Certifying the spin gap of an acyclic C₁₂H₁₄ non-Kekulé diradical in the Pariser–Parr–Pople model

The molecule is C₁₂H₁₄, with the SMILES [CH2]C=CC(=C)C=C(C=C)C([CH2])=C. Its 12 carbons, numbered in that order, have one π orbital each, and the 11 bonds are 1–2–3–4–5, 6–7–8–9, 10–11, 4–6, 7–10 and 10–12. The Hamiltonian is H = −t Σ hᵢⱼ + U Σ nᵢ↑nᵢ↓ + Σ Vᵢⱼ(nᵢ − 1)(nⱼ − 1), where hᵢⱼ = Σσ (c†ᵢσ cⱼσ + h.c.) hops along a bond. Here t = 2.4 eV and U = 8 eV. The geometry is idealized as flat, with bonds of 1.4 Å and 120° angles; 1–2–3–4, 2–3–4–6, 3–4–6–7, 4–6–7–10, 6–7–8–9 and 6–7–10–11 are trans. The last sum has each pair of atoms once. At r Å apart, Vᵢⱼ is the screened form U/(2√(1 + 0.6117r²)) rounded to 0.01 eV, which at the shortest distances gives 2.70 eV at 1.40 Å, 1.87 eV at 2.42 Å and 1.66 eV at 2.80 Å.

For 12 π electrons in this finite lattice model, E(S) is the lowest energy with total spin S. Which spin lies lowest, and by how much?

Bounds are rounded outwards (lower ones down, upper ones up). Gaps and ratios come from the rounded numbers.

The Hückel levels are ±5.221, ±4.325, ±2.993, ±2.702, ±1.068 and 0 (twice) eV, so 12 free electrons leave an open shell, with two in the two orbitals at 0 eV. That level is spanned by |1⟩ − |3⟩ + |5⟩ and |11⟩ − |12⟩, which share no atom. Atoms 1, 3, 5, 6, 8 and 10 form one sublattice, against six in the other, so Ovchinnikov's rule suggests S = 0. The table has the first four of the seven possible spins.

S | multiplets | free electrons | E(S) ≤ (Lanczos vector)
0 | 226,512 | −32.62 | −20.4993
1 | 382,239 | −32.62 | −20.4526
2 | 196,625 | −30.48 | −19.2414
3 | 44,044 | −25.08 | −15.7255

The trial states suggest Δ = E(1) − E(0) ≈ 0.0467 eV, but a positive lower bound on Δ needs a lower bound on E(1) above −20.4993 eV. We minimize ⟨H⟩ over moments for which ⟨A†B⟩ is a positive semidefinite matrix, and verify the dual solution in interval arithmetic. The sector enters as ⟨A†Z⟩ = 0 for Z = Σnᵢ − 12 and the total Sᶻ − S and S⁺, which annihilate a multiplet's top state. Moments are averaged over particle–hole conjugation. Rung 0 draws A and B from 1, cᵢσ, nᵢ, nᵢ↑nᵢ↓, cᵢ↑cᵢ↓ and the spins Sᵢ, and each later rung adds a family, all together with adjoints, spin-rotated images and i ↔ j.

rung | added | moments | seconds | E(0) ≥ | E(1) ≥ | Δ ≥ | Δ ≤
0 | – | 312 and 552 | 0.4 | −32.6176 | −32.6176 | −12.1183 | 12.1650
1 | nᵢ↓cᵢ↑ on the 12 atoms | 408 and 750 | 0.9 | −23.2101 | −22.7473 | −2.2480 | 2.7575
2 | c†ᵢσ cⱼσ′ and cᵢσ cⱼσ′ on the 11 bonds | 809 and 1730 | 6.1 | −21.9743 | −21.6219 | −1.1226 | 1.5217
3 | Sᶻᵢcⱼ↑ + S⁻ᵢcⱼ↓ on the 11 bonds | 1113 and 2338 | 9.9 | −21.1440 | −20.9970 | −0.4977 | 0.6914
4 | nᵢcⱼ↑ on the 11 bonds | 1585 and 3295 | 30 | −21.0589 | −20.9249 | −0.4256 | 0.6063

No rung proves Δ > 0: the last leaves 0.4723 eV between the bounds on E(1), which is 10 times the expected gap. The differences of each rung's two lower bounds, 0.4628, 0.3524, 0.1470 and 0.1340 eV from rung 1 on, are only estimates. At rung 2, a rotation-invariant mixture with only ⟨S²⟩ ≥ 2 has 809 moments and gives E(1) ≥ −21.9647 eV, a loss of 0.3428 eV. Keeping Sᶻ = 1 but dropping the condition on S⁺ gives −21.6568 eV, a loss of 0.0349 eV.

Some uncertified moments at rung 4, beside the trial states', are:

moment | S = 0, optimum | S = 0, trial | S = 1, optimum | S = 1, trial
⟨Sᶻ₁⟩ | 0.000 | 0.000 | 0.189 | 0.216
⟨Sᶻ₂⟩ | 0.000 | 0.000 | −0.052 | −0.074
⟨Sᶻ₃⟩ | 0.000 | 0.000 | 0.180 | 0.218
⟨Sᶻ₄⟩ | 0.000 | 0.000 | −0.038 | −0.055
⟨Sᶻ₅⟩ | 0.000 | 0.000 | 0.209 | 0.199
⟨Sᶻ₆⟩ | 0.000 | 0.000 | 0.025 | 0.002
⟨Sᶻ₇⟩ | 0.000 | 0.000 | 0.015 | −0.003
⟨Sᶻ₈⟩ | 0.000 | 0.000 | −0.002 | 0.002
⟨h₁₂⟩ | 1.376 | 1.409 | 1.371 | 1.401
⟨h₂₃⟩ | 1.090 | 1.058 | 1.099 | 1.065
⟨h₃₄⟩ | 0.997 | 0.960 | 0.981 | 0.951
⟨h₄₅⟩ | 1.201 | 1.274 | 1.198 | 1.297
⟨h₄₆⟩ | 0.904 | 0.817 | 0.909 | 0.789
⟨h₆₇⟩ | 1.300 | 1.364 | 1.281 | 1.384
⟨h₇₈⟩ | 0.843 | 0.780 | 0.861 | 0.784
⟨h₇,₁₀⟩ | 0.788 | 0.708 | 0.765 | 0.678
electrons per orbital at −2.702 | 1.882 | 1.876 | 1.881 | 1.877
electrons per orbital at −1.068 | 1.755 | 1.744 | 1.702 | 1.758
electrons per orbital at 0.000 | 1.000 | 1.000 | 1.000 | 1.000
electrons per orbital at 1.068 | 0.245 | 0.256 | 0.298 | 0.241

For the plain Hubbard model on the same graph, in units of t, the first rungs give these lower bounds on Δ.

model | E(0) ≤ | E(1) ≤ | difference | rung 1 | rung 2 | rung 3
Hubbard, U = 1t | −11.056 | −11.049 | 0.007 | −0.179 | −0.168 | −0.061
Hubbard, U = 2t | −9.017 | −9.000 | 0.017 | −0.483 | −0.410 | −0.154
Hubbard, U = 4t | −6.207 | −6.183 | 0.024 | −0.869 | −0.702 | −0.278